A one-dimensional cluster A₂B₂ with contact forces

The real line holds two bosons A of mass 1 and two bosons B of mass 2. H = Σpᵢ²/2mᵢ + Σgᵢⱼδ(xᵢ − xⱼ) over six pairs (ħ = 1), where g(AA) = 1, g(AB) = −1 and g(BB) = −2. Is A₂B₂ stable, and where is the bottom E of its spectrum?

Decimal bounds, including those on the margin of stability, are rounded outwards (lower ones down, upper ones up). Percentages come from the printed bounds.

A pair of reduced mass μ has the cusp exp(−κ|x|), with κ = −μg: κ(AA) = −1 × 1/2 = −1/2, κ(AB) = 1 × 2/3 = 2/3 and κ(BB) = 2 × 1 = 2. So AB is bound at −½ × 2/3 × 1 = −1/3 and B₂ is bound at −½ × 2 × 2 = −2.

Hall–Post: the internal kinetic energy is the sum of the pairs' relative ones with weights (mᵢ + mⱼ)/6, and each weight divides that pair's energy. Dropping the AA repulsion leaves E ≥ −4 × (1/3)/(1/2) − 2/(2/3) = −17/3 ≥ −5.6667.

Barta: E is at least the least Hψ/ψ of any positive ψ. The product ψ of the six cusps cancels every δ, and decays in each gap at the rate a = Σκ of the pairs spanning it. With vᵢ = −∂ᵢ ln ψ/mᵢ, the four orderings up to reflection have
ordering | a | v | Hψ/ψ = −Σ½mv² | probability
AABB | 5/6, 8/3, 10/3 | −5/6, −11/6, −1/3, 5/3 | −25/72 − 121/72 − 1/9 − 25/9 = −59/12 | 17/67
ABAB | 5/6, 17/6, 10/3 | −5/6, −1, −1/2, 5/3 | −25/72 − 1 − 1/8 − 25/9 = −17/4 | 16/67
ABBA | 5/6, 17/6, 5/6 | −5/6, −1, 1, 5/6 | −25/72 − 1 − 1 − 25/72 = −97/36 | 32/67
BAAB | 10/3, 17/6, 10/3 | −5/3, 1/2, −1/2, 5/3 | −25/9 − 1/8 − 1/8 − 25/9 = −209/36 | 2/67
The least value, in BAAB, proves E ≥ −209/36 ≥ −5.8056. The probabilities go as 1/Πa, halved for ABBA and BAAB with no separate mirror image, and averaging gives E ≤ −2993/804 ≤ −3.7226.

The v need not be a gradient. Squaring ∂ᵢ + mᵢvᵢ proves E ≥ −max Σ½mv² whenever the separation speeds of two neighbours, before and after their exchange, add up to at least −2g: −2 for AA, 2 for AB and 4 for BB. The optimum rounds to this, with v reversed and negated in mirror images.
ordering | v | Σ½mv²
AABB | −0.56, −1.56, −0.47, 1.53 | 3.9354
ABAB | −1.11, −0.97, −0.06, 1.55 | 3.96125
ABBA | −1.39, −1, 1, 1.39 | 3.9321
BAAB | −1.36, 0.5, −0.5, 1.36 | 3.9492
In AABB, for instance, AA has 2 × (−1) = −2, AB has 1.09 + 0.91 = 2 with ABAB and BB has 2 × 2 = 4. Hence E ≥ −3.96125.

For an upper bound, let the rate in a gap depend freely on the two groups that it separates: a = 1.1 for A–AB₂, 3.2 for B–A₂B, 2.5 for A₂–B₂ and 3 for AB–AB.
ordering | probability, rounded to sum to 1 | v | Σ½mv² | contacts Σga
AABB | 0.3136 | −1.1, −1.4, −0.35, 1.6 | 4.268 | 1.1 − 2.5 − 6.4 = −7.8
ABAB | 0.2614 | −1.1, −0.95, −0.2, 1.6 | 4.088 | −1.1 − 3 − 3.2 = −7.3
ABBA | 0.3801 | −1.1, −0.95, 0.95, 1.1 | 3.015 | −1.1 − 6 − 1.1 = −8.2
BAAB | 0.0449 | −1.6, 0.2, −0.2, 1.6 | 5.160 | −3.2 + 3 − 3.2 = −3.4
The unrounded entries give E ≤ −3.8393, and sums of 3, 8 and 24 such functions, with identical particles told apart and then symmetrized, give −3.8633, −3.8730 and −3.8761 (1.2 s).

Against E ≤ −3.8761, relative gaps are 46% for Hall–Post, 50% for Barta and 1.7% for the unrounded v, whose bound is −3.9421 (10 ms). Dropping the AA repulsion lowers that to −4.445. Uncertified, the optimum's multipliers (and the trial state) give probability 0.297 (0.348) to ABBA, 0.382 (0.338) to AABB and 0.267 (0.269) to ABAB, the trial state's three likeliest orderings, while ⟨δ⟩ is 0.34 (0.44) for AA, 0.97 (0.96) for AB and 2.18 (2.17) for BB.

The same bound on the fragments gives thresholds of at least −3.2034 for A + AB₂, −2 for A₂ + B₂, −2/3 for AB + AB and at least −0.5359 for B + A₂B. So A₂B₂ is stable, by at least 0.6727, or about 17% of |E|.